XY ring of four spins with a staggered mode

With Pauli matrices X, Y, Z, and no cut-off on the quanta, whose energy is the unit,
H = h + a†a + gV(a + a†), g = 0.5,
h = 0.5(X₁ + X₂ + X₃ + X₄) + 0.25(X₁X₂ + Y₁Y₂ + X₁X₄ + Y₁Y₄ + X₂X₃ + Y₂Y₃ + X₃X₄ + Y₃Y₄),
V = Z₁ − Z₂ + Z₃ − Z₄.
Enclose the lowest energy E.

Bounds are rounded outwards (lower ones down, upper ones up). Gaps come from the printed numbers.

h has the lowest level −1.618. With |A|² = A†A, dropping |a + gV|² leaves h − 0.25V² ≥ −4.523, where
V² = 4 − 2(Z₁Z₂ − Z₁Z₃ + Z₁Z₄ + Z₂Z₃ − Z₂Z₄ + Z₃Z₄).
The bound ignores the commutators
C = [h, V] = −i(Y₁ − Y₂ + Y₃ − Y₄) + i(X₁Y₂ − Y₁X₂ + X₁Y₄ − Y₁X₄ − X₂Y₃ + Y₂X₃ + X₃Y₄ − Y₃X₄),
D = [V, C] = −2(X₁ + X₂ + X₃ + X₄) − 4(X₁X₂ + Y₁Y₂ + X₁X₄ + Y₁Y₄ + X₂X₃ + Y₂Y₃ + X₃X₄ + Y₃Y₄),
C†C = 12 + 4(X₁ + X₂ + X₃ + X₄) − 2(Y₁Y₂ + Z₁Z₂ + Y₁Y₄ + Z₁Z₄ + Y₂Y₃ + Z₂Z₃ + Y₃Y₄ + Z₃Z₄) + 4(X₁X₃ + X₂X₄) + 6(Y₁Y₃ + Y₂Y₄) − 2(X₁Y₂Y₃ + Y₁Y₂X₃ + Y₁X₂Y₄ + Y₁Y₂X₄ + X₁Y₃Y₄ + Y₁X₃Y₄ + X₂Y₃Y₄ + Y₂Y₃X₄) + 4(Y₁X₂Y₃ + X₁Y₂Y₄ + Y₁Y₃X₄ + Y₂X₃Y₄) − 2(X₁X₂Y₃Y₄ + X₁Y₂Y₃X₄ + Y₁X₂X₃Y₄ + Y₁Y₂X₃X₄) + 4(X₁Y₂X₃Y₄ + Y₁X₂Y₃X₄).

Eigenstates have ⟨[H, Va]⟩ = ⟨(C − V)a − gV²⟩ = 0. Adding cg times this and its adjoint turns the square into |a + g(1 − c)V − gcC|², and leaves h − g²[(1 + c²)V² − c(1 − c)D + c²C†C]. Its lowest level, a lower bound on E for any c, is at least −4.451 at c = 0.03, −4.416 at 0.05, −4.401 at 0.1, −4.488 at 0.15 and −4.644 at 0.2 (near the best of eleven values tried, 10 ms in all). For c = 0.1 the operator is
h − 0.2525V² + 0.0225D − 0.0025C†C = −1.04 + 0.445(X₁ + X₂ + X₃ + X₄) + 0.16(X₁X₂ + X₁X₄ + X₂X₃ + X₃X₄) + 0.165(Y₁Y₂ + Y₁Y₄ + Y₂Y₃ + Y₃Y₄) + 0.51(Z₁Z₂ + Z₁Z₄ + Z₂Z₃ + Z₃Z₄) − 0.01(X₁X₃ + X₂X₄) − 0.015(Y₁Y₃ + Y₂Y₄) − 0.505(Z₁Z₃ + Z₂Z₄) + 0.005(X₁Y₂Y₃ + Y₁Y₂X₃ + Y₁X₂Y₄ + Y₁Y₂X₄ + X₁Y₃Y₄ + Y₁X₃Y₄ + X₂Y₃Y₄ + Y₂Y₃X₄) − 0.01(Y₁X₂Y₃ + X₁Y₂Y₄ + Y₁Y₃X₄ + Y₂X₃Y₄) + 0.005(X₁X₂Y₃Y₄ + X₁Y₂Y₃X₄ + Y₁X₂X₃Y₄ + Y₁Y₂X₃X₄) − 0.01(X₁Y₂X₃Y₄ + Y₁X₂Y₃X₄).

The adiabatic bound works with the coordinate q = (a + a†)/2 instead. The zero-point energy of an oscillator of frequency κ gives a†a ≥ (1 − κ²)q² − (1 − κ)/2, and what is left can be minimized at each q. The lowest level of h + qV is concave in q, so it lies above its chords, and its slope is at most 4 in size. At q = 0, ±0.4, …, ±2.4 it is at least −1.619, −2.485, −3.816, −5.269, −6.778, −8.316, −9.871. With κ = 0.05 the worst piece is −0.626 − 3.845q + 0.9975q² − 0.475, at q ≈ 1.927, so E ≥ −4.807. A finer and wider grid gives −4.804 at κ = 0.05, and a coherent state at q = 1.9 gives E ≤ −4.318.

Ritz gives −2.440 with 1 quantum, −3.065 with 2, −3.820 with 4, −4.287 with 8 and −4.3333022 with 16. From below, E ≥ x if every 16×16 pivot Fₙ = h + n − x − (n + 1)g²VFₙ₊₁⁻¹V is positive, where a completed square shows Fₙ ≥ n/2 for large n. With that and Ritz at 33 quanta, E is in [−4.3333084, −4.3333083] (70 ms). Relative to the shift from h's level (≈ 2.72) the gaps are 7.0% (square), 2.5% (commutator) and 17% (adiabatic).

uncertified means | h | V² | D | C†C
lowest level at c = 0 | −0.85 | 14.71 | 11.46 | 12.75
at c = 0.1 | −0.67 | 14.90 | 3.78 | 21.76
Ritz state, with ⟨a†a⟩ ≈ 3.7 | −0.61 | 15.18 | 4.97 | 17.38

As g varies, with the lower bounds on the left:
g | square | commutator (c) | adiabatic (κ) | E | coherent state
0.125 | −1.736 | −1.711 (0.2) | −1.782 (0.75) | [−1.685, −1.684] | −1.618
0.25 | −2.133 | −2.056 (0.2) | −2.254 (0.35) | [−1.963, −1.962] | −1.846
0.375 | −2.969 | −2.890 (0.1) | −3.224 (0.15) | [−2.791, −2.790] | −2.755
0.5 | −4.523 | −4.401 (0.1) | −4.804 (0.05) | [−4.334, −4.333] | −4.318
0.75 | −9.295 | −9.191 (0.05) | −9.653 (0.05) | [−9.159, −9.158] | −9.154
1 | −16.183 | −16.112 (0.03) | −16.590 (0) | [−16.092, −16.091] | −16.089